Extinction rate of a population with infection, pair annihilation and pair reproduction

Each site of an infinite chain is empty (0) or holds a particle (1). Strings of adjacent sites change as follows:
1 → 0 at rate 1
10 → 11 and 01 → 11 at rate 0.5 each
11 → 00 at rate 0.5
110 → 111 and 011 → 111 at rate 0.5 each
Bound the gap α above the empty state: the supremum of the rates at which the mean particle number decays exponentially from every finite start.

Bounds are rounded outwards (lower ones down, upper ones up). The percentage width comes from the printed bounds.

Let [w] count the occurrences of a pattern w, with * for any site, and let a prime denote the expected rate of change. Empty sites can be eliminated, as in [10] = [1] − [11]. Then
[1]′ = −[11] − [111]
[11]′ = [1] − 2.5[11] + [1*1] − 3[111] + 0.5[1*11] + 0.5[11*1] − [1111]
[1*1]′ = 2[11] − 2[1*1] − 3[111] + [1**1] − [1*11] − [11*1] + 0.5[1**11] − 0.5[1*111] + 0.5[11**1] − 0.5[111*1]
[111]′ = 2[11] + [1*1] − 7[111] + [1*11] + [11*1] − 3[1111] + [11*11] − [11111]

Lower bounds. These equations need not close. It is enough to find a combination F, at least a multiple of the particle number, with F′ ≤ −γF in every finite configuration; then α ≥ γ.
- F = [1] has F′ = −[11] − [111]. On the configurations 1, 11, 101, 111, 1001, 1011, 1101, 1111, −F′/F is 0, 0.50, 0, 1.00, 0, 0.33, 0.33, 1.25. In general −F′ = [11] + [111] ≥ 0, which does not show decay.
- F = 2[1] − [11] = [1] + [01] has F′ = −[1] + 0.5[11] − [1*1] + [111] − 0.5[1*11] − 0.5[11*1] + [1111]. On the configurations 1, 11, 101, 111, 1001, 1011, 1101, 1111, −F′/F is 0.50, 0.50, 0.75, 0.50, 0.50, 0.80, 0.80, 0.50. In general −F′ − 0.5F = [101] + 0.5[1011] + 0.5[1101] ≥ 0, so α ≥ 0.5.
- F = 50[1] − 27[11] − 11[1*1] + 10[111] = 22[1] + 17[01] + 11[001] + [011] has F′ = −27[1] + 15.5[11] + 5[1*1] − 6[111] − 11[1**1] + 7.5[1*11] + 7.5[11*1] − 3[1111] − 5.5[1**11] + 5.5[1*111] − 5.5[11**1] + 10[11*11] + 5.5[111*1] − 10[11111]. On the configurations 1, 11, 101, 111, 1001, 1011, 1101, 1111, −F′/F is 0.54, 0.53, 0.55, 0.54, 0.65, 0.57, 0.57, 0.53. In general −F′ − 0.52F = 0.06[1] + 0.42[01] + 1.24[101] + [0111] + 11.52[1001] + 3.5[1011] + 2.98[1101] + 0.52[01000] + 5.5[10011] + 4.98[11001] + [11011] ≥ 0, so α ≥ 0.52.

Upper bounds. Ending the process once its particles span more than 3 sites only speeds the decay. The shapes 1, 11, 101, 111 then have the generator G = [[−2,1,0,0], [2,−4.5,0,2], [2,0,−4,1], [1,2,1,−6]]. The vector f = (8, 8, 7, 6) has −Gf = (8, 8, 6, 5) ≤ 1.00f, so α ≤ 1.00. Widths 2, 4, 6, 9, 12 with f optimized give 1.37, 0.788, 0.627, 0.566, 0.5533 (the last in 4 s).

An F with F′ ≥ −γF likewise gives α ≤ γ. Linear programs over the patterns up to each length, verified in integers, give:
length | α ≥ | α ≤ | seconds
1 | none | 2.00 | 0.2
2 | 0.500 | 1.00 | 0.2
3 | 0.533 | 0.707 | 0.2
4 | 0.5459 | 0.632 | 0.2
5 | 0.5492 | 0.593 | 0.3
6 | 0.5500 | 0.574 | 0.7
8 | 0.5503 | 0.5576 | 13

So 0.5503 ≤ α ≤ 0.5533, a width of 0.54% of the upper bound. Of the lengths tried, 2 is the first to prove exponential extinction.